Spectral gap of a quantum graph with seven vertices and 14 wires

The wires are AB, AC, BE of length 1; AE, AG, BD, CD, CE, CF, DE, DG, EF, EG of length 2; FG of length 3. The Hamiltonian is −d²/dx², with ψ continuous and outgoing slopes that add up to zero at each vertex, so λ₁ = 0. Bound the gap λ₂. Which wire's length matters most?

Bounds are rounded outwards (lower ones down, upper ones up). Percentages and ratios come from the printed bounds.

No single cut disconnects the graph, so rearrangement compares it with a ring of the same length 26: λ₂ ≥ π²/169 ≥ 0.0584.

From above, take ψ linear on each wire, with A = −2, B = −4, C = 0, D = −5, E = −1, F = 10, G = 2.

wire | ℓ | ∫ψ′² | ∫ψ | ∫ψ²
AB | 1 | 4 | −3 | 28/3
AC | 1 | 4 | −1 | 4/3
AE | 2 | 1/2 | −3 | 14/3
AG | 2 | 8 | 0 | 8/3
BD | 2 | 1/2 | −9 | 122/3
BE | 1 | 9 | −5/2 | 7
CD | 2 | 25/2 | −5 | 50/3
CE | 2 | 1/2 | −1 | 2/3
CF | 2 | 50 | 10 | 200/3
DE | 2 | 8 | −6 | 62/3
DG | 2 | 49/2 | −3 | 38/3
EF | 2 | 121/2 | 9 | 182/3
EG | 2 | 9/2 | 1 | 2
FG | 3 | 64/3 | 18 | 124
all | 26 | 1247/6 | 9/2 | 1109/3

With its mean removed, λ₂ ≤ (1247/6)/(1109/3 − (9/2)²/26) = 64844/115093 ≤ 0.5635.

On all such functions, ∫ψ′² − 0.54∫ψ² has the diagonal (1.92, 1.78, 1.24, 0.56, 1.52, 0.07333, 0.2133) and the off-diagonals −1.09 for ℓ = 1, −0.68 for ℓ = 2 and −0.6033 for ℓ = 3. Of its pivots 1.92, 1.16, 0.291, −3.57, 6.34, 0.094, 0.653, one is negative, so these functions' gap exceeds 0.54. The rest of a general ψ vanishes at the vertices, adds its energy without a cross term, and costs at least π²/9. By Cauchy–Schwarz, 1/λ₂ ≤ 1/0.54 + 9/π², so λ₂ ≥ 0.3618. Dividing the wires into equal elements, the same two arguments give:

length | nodes | lower | upper | width/upper | time
1 | 19 | 0.445 | 0.467 | 4.7% | 1 ms
1/2 | 45 | 0.4488 | 0.4541 | 1.2% | 2 ms
1/4 | 97 | 0.4495 | 0.4509 | 0.31% | 6 ms
1/8 | 201 | 0.44971 | 0.45004 | 0.073% | 20 ms

On a wire of length ℓ, a solution of energy k² is fixed by its end values, which allows an exact count. The number of levels below k² is Σ⌊kℓ/π⌋ plus the number of negative Gaussian pivots of the vertex matrix with diagonal Σ cot kℓ and off-diagonals −1/sin kℓ.

Here every kℓ is below π, so only the pivots count.

k | pivots, A to G | count
0.67065 | 2.99, 1.89, 0.698, −2.84, 11.1, 0.069, 0.00037 | 1
0.67066 | 2.99, 1.89, 0.697, −2.84, 11.1, 0.069, −0.0018 | 2

The count alone gives 0.449771 ≤ λ₂ ≤ 0.449785, and its lower bound is 7.7 times the first one.

Shortening a wire cannot lower λ₂. Here each in turn loses a length of 1/2.

wire | trial ψ at its vertices | new λ₂ ≥ | new λ₂ ≤ | change of midpoint
EF | −1, 10 | 0.48943 | 0.48944 | +8.8%
CF | 0, 10 | 0.48753 | 0.48754 | +8.4%
FG | 10, 2 | 0.50140 | 0.50141 | +11%
DG | −5, 2 | 0.46495 | 0.46496 | +3.4%
CD | 0, −5 | 0.45902 | 0.45903 | +2.1%
AG | −2, 2 | 0.45565 | 0.45566 | +1.3%
DE | −5, −1 | 0.45892 | 0.45894 | +2.0%
BE | −4, −1 | 0.46072 | 0.46073 | +2.4%
EG | −1, 2 | 0.45356 | 0.45357 | +0.84%
AB | −2, −4 | 0.45777 | 0.45778 | +1.8%
AC | −2, 0 | 0.45367 | 0.45369 | +0.87%
AE | −2, −1 | 0.45247 | 0.45248 | +0.60%
BD | −4, −5 | 0.46244 | 0.46245 | +2.8%
CE | 0, −1 | 0.45083 | 0.45084 | +0.24%

Among these, the largest rise is 11%, for FG.